Weighted cluster bounds for the Hubbard model on a branched chain with four sites per cell at n = 1

Spin-½ electrons move on an infinite one-dimensional lattice with sites A, B, C and D in each cell. Each cell's bonds, with the far end's cell offset in brackets, are of four types:
  α: A–B
  β: A–C
  γ: B–D
  δ: C–C(1)
Coordination numbers are 2 for A and B, 3 for C, and 1 for D.

  H = −Σ_bonds t T_ij + Σ_sites (U/2) q_i²,

with T_ij = Σ_σ (c†_iσ c_jσ + h.c.) and q_i = n_i − 1. Here t = 1 and U = 4. There is n = 1 electron per site, and e is the ground-state energy per site. How well do clusters of 2 to 7 sites, and stars, bound e from below?

Bounds are rounded outwards (lower ones down, upper ones up), and levels are rounded down unless marked “about”. Gaps and percentages come from the printed numbers.

Single bonds. Sharing each site's terms equally among its bonds writes H as a sum of two-site operators h.
  α, 1 per cell (1 = A, 2 = B): h = −T_12 + (q_1² + q_2²). With N = 0 to 4 electrons the lowest levels are 2, 0, 1 − √5 ≥ −1.2361, 0 and 2.
  β, 1 per cell (1 = A, 2 = C): h = −T_12 + q_1² + (2/3) q_2². The levels are 5/3, 5/6 − (1/6)√37 ≥ −0.1805, −4/3, 5/6 − (1/6)√37 ≥ −0.1805 and 5/3.
  γ, 1 per cell (1 = B, 2 = D): h = −T_12 + q_1² + 2 q_2². The levels are 3, 1.5 − 0.5√5 ≥ 0.3819, −1, 1.5 − 0.5√5 ≥ 0.3819 and 3.
  δ, 1 per cell (1 = C, 2 = C): h = −T_12 + (2/3)(q_1² + q_2²). The levels are 4/3, −1/3, 2/3 − (2/3)√10 ≥ −1.4416, −1/3 and 4/3.
The minima add, so e ≥ [−1.2361 − 1.3334 − 1 − 1.4416]/4 ≥ −1.2528.

Stars. Give each site its own terms and half of each of its bonds. Its neighbours then enter through a single orbital 2, with hopping ½√(Σt²).
  A: Σt² = 2 × 1², so h = −√0.5 T_12 + 2 q_1², with lowest level 1 − √3 ≥ −0.7321 at N = 2.
  B: Σt² = 2 × 1², so h = −√0.5 T_12 + 2 q_1², with lowest level 1 − √3 ≥ −0.7321 at N = 2.
  C: Σt² = 3 × 1², so h = −√0.75 T_12 + 2 q_1², with lowest level −1 at N = 2.
  D: Σt² = 1², so h = −0.5 T_12 + 2 q_1², with lowest level 1 − √2 ≥ −0.4143 at N = 2.
So e ≥ [−0.7321 − 0.7321 − 1.0000 − 0.4143]/4 ≥ −0.7197.

Upper bounds come from trial states. Uncorrelated sites, filled at random so as to minimize just the on-site terms, have energy 0. A Hartree–Fock state in a doubled cell (local spins up to 0.44, hardly any net spin) gives e ≤ −0.4631. Matrix-product states of bond dimension 16, 40 and 100 give e ≤ −0.5404, −0.5660 and −0.5676. A gap is the distance from a lower bound to −0.5676, relative to the energy 0.5676 gained over the uncorrelated sites.

Anderson's clusters. Averaging a ground state over the lattice's symmetries keeps its energy and gives equivalent terms equal means. So if a cluster operator h has the same total coefficient, for each type of term, as one cell of H, then 4e = ⟨h⟩, which is at least the lowest level λ of h over all sectors of particle number and Sᶻ. Particle–hole symmetry makes a chemical potential unnecessary. A cluster's means refer to the lowest state of h, or to a mixture if there are several. Several clusters (I, II, …) may share h, and then their λ add. In equal sharing, each of them counts once for every symmetric copy that it has per cell. The table gives the lower bound on e when each total is shared equally, and when the shares are optimized. Sites are named by position, so B1 is site B of cell 1.
row | sites | bonds | largest sector | equal weights | optimized | gap | seconds
(a) | A0 B0 C0; A0 B0 D0; A0 C0 C1 | 1α 1β; 1α 1γ; 1β 1δ | 9 | −0.8471 | −0.7724 | 36% | <0.1
(b) | A0 B0 C0 D0; C0 A1 C1 C2 | 1α 1β 1γ; 1β 2δ | 36 | −0.7144 | −0.6383 | 12% | 0.1
(c) | A0 B0 C0 D0 C1; C0 A1 B1 C1 C2 | 1α 1β 1γ 1δ; 1α 1β 2δ | 100 | −0.7188 | −0.6290 | 11% | 0.2
(d) | C0 A1 B1 C1 D1 C2 | 1α 1β 1γ 2δ | 400 | −0.6445 | −0.5945 | 4.7% | 0.1
(e) | A0 C0 A1 B1 C1 D1 C2 | 1α 2β 1γ 2δ | 1225 | −0.6784 | −0.5945 | 4.7% | 2
With equal weights (c) and (e) each lose to some smaller cluster. Optimized, (b) with 4 sites beats every equal-weight row.

Number the sites as listed, from 1. Row (a) has bonds α 12, β 13 in I, α 12, γ 23 in II and β 12, δ 23 in III. Its optimized weights round to
  h on I = −0.32 T_12 − 0.26 T_13 + 1.44 q_1² + 0.12 q_2² − 0.03 q_3².
  h on II = −0.68 T_12 − T_23 + 0.06 q_1² + 1.88 q_2² + 2 q_3².
  h on III = −0.74 T_12 − T_23 + 0.5 q_1² + 1.88 q_2² + 0.15 q_3².
With 0, 1, 2, … electrons the lowest levels are about 1.53, −0.02, −0.352, −0.350, −0.352, −0.02, 1.53 on I; 3.94, 0.92, −1.02, −1.176, −1.02, 0.92, 3.94 on II; 2.53, −0.03, −1.33, −1.563, −1.33, −0.03, 2.53 on III. The proved minima give e ≥ [−0.3523 − 1.1762 − 1.5629]/4 ≥ −0.7729. A separate certificate, not shown, has less rounded coefficients, and its own minima over all particle numbers give −0.7724.

Row (b) has bonds α 12, β 13, γ 24 in I and β 23, δ 13 34 in II. Its optimized weights round to
  h on I = −T_12 − 0.33 T_13 − T_24 + 1.6 q_1² + 2 q_2² − 0.15 q_3² + 2 q_4².
  h on II = −0.67 T_23 − (T_13 + T_34)/2 + 0.4 q_2² + 2.15 q_3².
The levels are about 5.45, 2.11, −0.35, −1.500, −1.505, −1.500, −0.35, 2.11, 5.45 on I; 2.55, −0.004, −0.95, −1.049, −1.049, −1.049, −0.95, −0.004, 2.55 on II. The proved minima give e ≥ [−1.5047 − 1.0489]/4 = −0.6384. A separate certificate with less rounded coefficients gives −0.6383.

Row (c) has bonds α 12, β 13, γ 24, δ 35 in I and α 23, β 24, δ 14 45 in II. Its optimized weights round to
  h on I = −0.93 T_12 − 0.35 T_13 − T_24 − 0.09 T_35 + 1.29 q_1² + 2.03 q_2² + 0.12 q_3² − 0.01 q_5² + 2 q_4².
  h on II = −0.07 T_23 − 0.65 T_24 − 0.91(T_14 + T_45)/2 + 0.71 q_2² − 0.03 q_3² + 0.07(q_1² + q_5²)/2 + 1.82 q_4².
The levels are about 5.43, 2.16, −0.17, −1.23, −1.519, −1.521, −1.519, −1.23, −0.17, 2.16, 5.43 on I; 2.57, 0.29, −0.81, −0.970, −0.996, −0.995, −0.996, −0.970, −0.81, 0.29, 2.57 on II. The proved minima give e ≥ [−1.5213 − 0.9958]/4 ≥ −0.6293. A separate certificate with less rounded coefficients gives −0.6290.

Row (d) has bonds α 23, β 24, γ 35, δ 14 46. In its certificate, h is the sum over rows of the coefficient times the average of the operators.
operators | equal share | mean at equal shares (uncertified) | optimized coefficient, rounded
q_i² on C, total 2:
  q_1², q_6² | 2/3 | 0.11 | 0
  q_4² | 1/3 | 0.32 | 2
The terms that leave no choice add −T_23 − T_24 − T_35 − (T_14 + T_46)/2 + 2 q_2² + 2 q_3² + 2 q_5².
The levels are about 8.00, 4.36, 1.31, −0.78, −2.21, −2.378, −2.378, −2.378, −2.21, −0.78, 1.31, 4.36, 8.00. The proved minimum gives e ≥ −2.3779/4 ≥ −0.5945. Equal weights let ⟨q_4²⟩ exceed ⟨q_1²⟩ by 0.21, and the optimum brings both to about 0.25.

Reweighting (d) gains 0.0500, or 65% of its gap at equal weights.

The gap 0.0269 of (d) splits among the terms of H by the difference of their uncertified means:
term | coefficient per site | mean in the bound | in the best trial state | part of the gap
T_ij on α bonds | −0.25 | 0.8815 | 0.7721 | 0.027
T_ij on β bonds | −0.25 | 0.9558 | 1.1038 | −0.037
T_ij on γ bonds | −0.25 | 1.1761 | 1.2659 | −0.022
T_ij on δ bonds | −0.25 | 0.9498 | 0.6964 | 0.063
q_i² on A | 0.5 | 0.1986 | 0.1985 | −0.00005
q_i² on B | 0.5 | 0.2072 | 0.2008 | −0.003
q_i² on C | 0.5 | 0.2524 | 0.2420 | −0.005
q_i² on D | 0.5 | 0.1345 | 0.1425 | 0.004

Result: −0.5945 ≤ e ≤ −0.5676, a gap of 4.7%. The lower bound comes from row (d), as worked above. The best mean-field energy found, −0.4631, is too high by 0.1045 to 0.1314.